Sturmian bounds for Li₂H₄⁹⁺ as a piece of the simple cubic lattice

Nuclei 1–6, of charges 1, 3, 1, 1, 3, 1, are fixed at (0,0,0), (0,1,0), (0,1,1), (0,2,1), (1,1,1) and (2,1,1), in units of 0.6. An electron in ℝ³, at distances r₁, …, r₆ from them, has H = −½Δ − 1/r₁ − 3/r₂ − 1/r₃ − 1/r₄ − 3/r₅ − 1/r₆ in atomic units. We enclose its ground energy E.

Bounds are rounded outwards (lower ones down, upper ones up), and the ratios Mv/v up for E's lower bound and down for its upper one. Gaps and percentages of −E come from the printed bounds.

The point group is C₁, and no two sites are equivalent. The table gives the distances Rᵢⱼ, the potential of the other charges Zⱼ, and ⟨H⟩ (rounded up) in each nucleus's own 1s orbital. Distances, overlaps and matrices are shown rounded, but used unrounded.
site | to 1 | to 2 | to 3 | to 4 | to 5 | to 6 | Σ Zⱼ/Rᵢⱼ | 1s energy
1 | 0 | 0.6 | 0.849 | 1.34 | 1.04 | 1.47 | 10.5 | −7.23
2 | 0.6 | 0 | 0.6 | 0.849 | 0.849 | 1.34 | 8.79 | −12.9
3 | 0.849 | 0.6 | 0 | 0.6 | 0.6 | 1.2 | 13.7 | −7.99
4 | 1.34 | 0.849 | 0.6 | 0 | 0.849 | 1.34 | 10.2 | −7.29
5 | 1.04 | 0.849 | 0.6 | 0.849 | 0 | 0.6 | 9.01 | −13.1
6 | 1.47 | 1.34 | 1.2 | 1.34 | 0.6 | 0 | 9.50 | −6.85
Site 5 gives E ≤ −13.1, and merging all 10 units of charge gives E ≥ −50.

In the inner product of −½Δ + k²/2, k/rᵢ = Σₙ Pᵢₙ/n, where Pᵢₙ projects on the n² Sturmians of shell n about site i (hydrogen orbitals, all with exponent k). So H ≥ −k²/2 exactly when K = Σ ZᵢPᵢₙ/n is at most k (Birman–Schwinger). Past shell N, replacing 1/n by 1/(N+1) raises K and gives a lower bound on E, while replacing it by 0 gives an upper bound. As Σₙ Pᵢₙ = 1, either leaves a finite matrix.

For N = 1, K ≤ 5 + ½Σ ZᵢPᵢ₁, and that sum's nonzero eigenvalues are those of Mᵢⱼ = S(Rᵢⱼ)Zⱼ, with the overlap S(R) = (1+kR)e^(−kR). For a positive v, the top one lies between the least and greatest (Mv)ᵢ/vᵢ (Collatz–Wielandt). At k = 6.7, S(0.6) = 0.090, S(0.849) = 0.023, S(1.04) = 0.0075, S(1.2) = 0.0029, S(1.34) = 0.0012 and S(1.47) = 0.00057. Here are M and a v:
M | 1 | 2 | 3 | 4 | 5 | 6 | v | Mv/v
1 | 1 | 0.270 | 0.023 | 0.001 | 0.023 | 0.001 | 1 | 1.318
2 | 0.090 | 3 | 0.090 | 0.023 | 0.068 | 0.001 | 1 | 3.273
3 | 0.023 | 0.270 | 1 | 0.090 | 0.270 | 0.003 | 1 | 1.657
4 | 0.001 | 0.068 | 0.090 | 1 | 0.068 | 0.001 | 1 | 1.229
5 | 0.008 | 0.068 | 0.090 | 0.023 | 3 | 0.090 | 1 | 3.279
6 | 0.001 | 0.004 | 0.003 | 0.001 | 0.270 | 1 | 1 | 1.279
So K ≤ 5 + 3.279/2 ≤ 6.7, and E ≥ −22.445.
For the upper bound, K ≥ Σ ZᵢPᵢ₁. At k = 3.9, S(0.6) = 0.322, S(0.849) = 0.157, S(1.04) = 0.088, S(1.2) = 0.053, S(1.34) = 0.033 and S(1.47) = 0.022. Here are M and a v:
M | 1 | 2 | 3 | 4 | 5 | 6 | v | Mv/v
1 | 1 | 0.965 | 0.157 | 0.033 | 0.263 | 0.022 | 10 | 4.002
2 | 0.322 | 3 | 0.322 | 0.157 | 0.472 | 0.033 | 22 | 3.929
3 | 0.157 | 0.965 | 1 | 0.322 | 0.965 | 0.053 | 16 | 3.960
4 | 0.033 | 0.472 | 0.322 | 1 | 0.472 | 0.033 | 9 | 3.948
5 | 0.088 | 0.472 | 0.322 | 0.157 | 3 | 0.322 | 22 | 3.927
6 | 0.022 | 0.100 | 0.053 | 0.033 | 0.965 | 1 | 8 | 4.099
So K reaches 3.927 ≥ 3.9, and E ≤ −7.605.

More shells, with k tuned, give these bounds in interval arithmetic.
N | functions | tail 10/(N+1) | lower | upper | gap/(−E) | time
1 | 6 | 5 | −21.6 | −7.6 | 97% | 40 ms
2 | 30 | 10/3 | −16.1 | −11.0 | 35% | 30 ms
3 | 84 | 5/2 | −15.0 | −13.2 | 12% | 40 ms
4 | 180 | 2 | −14.66 | −14.06 | 4.2% | 80 ms
6 | 546 | 10/7 | −14.53 | −14.34 | 1.3% | 0.3 s
8 | 1224 | 10/9 | −14.490 | −14.407 | 0.58% | 1.6 s
9 | 1710 | 1 | −14.482 | −14.421 | 0.42% | 2.8 s
From N = 6 to 9 the gap falls like N^−2.8. The upper bound passes site 5's −13.1 by N = 3. An uncertified Ritz calculation in 312 Gaussians gives −14.459.

A cut only misprices the weight beyond it. Here, uncertified, are the N = 9 trial state's weights ⟨Pᵢₙ⟩ in percent, the Gaussians' ⟨1/rᵢ⟩ = −∂E/∂Zᵢ, and the same derivative of the N = 2 lower bound.
site | n=1 | 2 | 3 | 4 | 5 | n>5 | ⟨1/rᵢ⟩ | at N=2
1 | 5.3 | 24.2 | 37.8 | 20.0 | 5.6 | 7.1 | 1.33 | 1.75
2 | 37.9 | 29.0 | 19.8 | 7.6 | 2.2 | 3.5 | 2.24 | 3.10
3 | 23.7 | 46.5 | 21.4 | 3.2 | 2.2 | 3.0 | 2.00 | 2.14
4 | 4.7 | 24.0 | 41.5 | 19.9 | 3.1 | 6.8 | 1.33 | 1.67
5 | 41.2 | 28.1 | 19.1 | 6.8 | 1.7 | 3.1 | 2.32 | 3.06
6 | 2.5 | 14.2 | 30.3 | 27.2 | 13.4 | 12.4 | 1.11 | 1.65
So ⟨−½Δ⟩ ≈ −14.46 + 1.33 + 3×2.24 + 2.00 + 1.33 + 3×2.32 + 1.11 ≈ 5.0. Cutting only some sites from 6 shells to 2 drops the lower bound from −14.53 to −14.80 for {2} (1.9% of −E), −14.79 for {6} (1.8%), −14.77 for {5} (1.7%), −14.69 for {1} (1.1%), −14.67 for {4} (0.97%) and −14.59 for {3} (0.42%).

Changing the charge of {1}, at N = 6:
charge | E
0.25 | [−13.56, −13.40]
0.5 | [−13.88, −13.70]
0.75 | [−14.20, −14.02]
1 | [−14.53, −14.34]
1.25 | [−14.87, −14.68]
1.5 | [−15.22, −15.02]
E is concave in it, with slope −⟨1/r₁⟩. So the chords from 1 to 0.25 and 1.5 prove 1.0 ≤ ⟨1/r₁⟩ ≤ 1.76.